A two-electron InSb quantum dot in a magnetic field

Two electrons move in a continuous plane with ħω₀ = 0.5 meV of parabolic confinement and a perpendicular field of 0.2 T. InSb is modelled by one band with m* = 0.014, dielectric constant 16.8 and |g*| = 51, taking 1 hartree = 27211.4 meV and μ_B = 0.057884 meV/T as exact. Is the ground state a singlet or a triplet?

Bounds on ε, on energies and on the fields at which levels change order are rounded outwards (lower ones down, upper ones up). Percentages come from the printed bounds.

In meV, ½ħω_c = 0.057884 × 0.2/0.014 = 0.826914, ħω = √(0.5² + 0.826914²) = 0.966326, and the effective hartree is 27211.4 × 0.014/16.8² = 1.34977. So the relative motion is p² + r²/4 + λ/r with λ = √(1.34977/0.966326) = 1.18187. If λ/r raises its lowest level of angular momentum m by ε, the energy is 0.966326(2 + m + ε) − 0.826914m, less 51 × 0.057884 × 0.2 = 0.59042 for the triplets of odd m. Only m ≥ 0 can win.

In the free state, Bazley gives ε ≥ min(λ/⟨r⟩, 2), and first order ε ≤ λ⟨r⟩/(2m + 1). The tangent 1/r ≥ 3/2a − r²/2a³ leaves an oscillator.
m | ⟨r⟩ | Bazley | a | tangent | first order
0 | √(π/2) | 0.942 | 1.7 | 1.0428 + 1(√0.5189 − 1), so 0.763 | 1.482
1 | (3/2)√(π/2) | 0.628 | 2.1 | 0.8442 + 2(√0.7448 − 1), so 0.570 | 0.741
2 | (15/8)√(π/2) | 0.502 | 2.5 | 0.7091 + 3(√0.8487 − 1), so 0.472 | 0.556
3 | (35/16)√(π/2) | 0.431 | 2.9 | 0.6113 + 4(√0.9031 − 1), so 0.412 | 0.463

Now let f be that state times n powers of r. Rayleigh–Ritz gives upper bounds, and the inner projection λ/r ≥ λ|g⟩⟨g|r|g⟩⁻¹⟨g|, on the functions g = (free Hamiltonian − energy)f, gives lower ones.
m | at λ = 0 | simple bounds | n = 8
0 | 1.933 | [2.842, 3.365] | [3.03893, 3.03894]
1 | 1.482 | [2.088, 2.198] | [2.15721, 2.15722]
2 | 2.211 | [2.696, 2.749] | [2.73390, 2.73391]
3 | 1.760 | [2.176, 2.208] | [2.20053, 2.20054]
The tangent at a = 3.2 puts m = 4 above 2.257 even with the Zeeman term, and rises by about 0.10 for each further m. So the ground state is the m = 1 triplet, with the m = 2 singlet 0.57668 to 0.57670 meV higher. Of the listed m, the simple bounds would leave m = 1 and 3 open.

The first five m have these energies at other fields, where a higher m may lie lower.
B (T) | ħω | λ | m = 0 | m = 1 | m = 2 | m = 3 | m = 4
0 | √(0.25 + 0²) = 0.5000 | 1.643 | [1.741, 1.742] | [1.976, 1.977] | [2.372, 2.373] | [2.814, 2.815] | [3.277, 3.278]
0.05 | √(0.25 + 0.20673²) = 0.54105 | 1.579 | [1.860, 1.861] | [1.765, 1.766] | [2.138, 2.139] | [2.264, 2.265] | [2.707, 2.708]
0.1 | √(0.25 + 0.4135²) = 0.6488 | 1.442 | [2.167, 2.168] | [1.784, 1.785] | [2.193, 2.194] | [2.067, 2.068] | [2.555, 2.556]
0.3 | √(0.25 + 1.240²) = 1.337 | 1.005 | [4.017, 4.018] | [2.687, 2.688] | [3.485, 3.486] | [2.598, 2.599] | [3.518, 3.519]
0.4 | √(0.25 + 1.65383²) = 1.72776 | 0.8839 | [5.015, 5.016] | [3.264, 3.265] | [4.306, 4.307] | [3.087, 3.088] | [4.270, 4.271]
0.6 | √(0.25 + 2.481²) = 2.531 | 0.7303 | [7.007, 7.008] | [4.456, 4.457] | [6.015, 6.016] | [4.156, 4.157] | [5.889, 5.890]

These selected pairs of levels provably change order:
m | n | between (T) | width/upper end | time
0 and 1 | 2 | 0.03453 and 0.03548 | 2.7% | 0.23 s
0 and 1 | 3 | 0.03489 and 0.03491 | 0.057% | 0.25 s
1 and 3 | 8 | 0.22786 and 0.22787 | 0.0044% | 0.23 s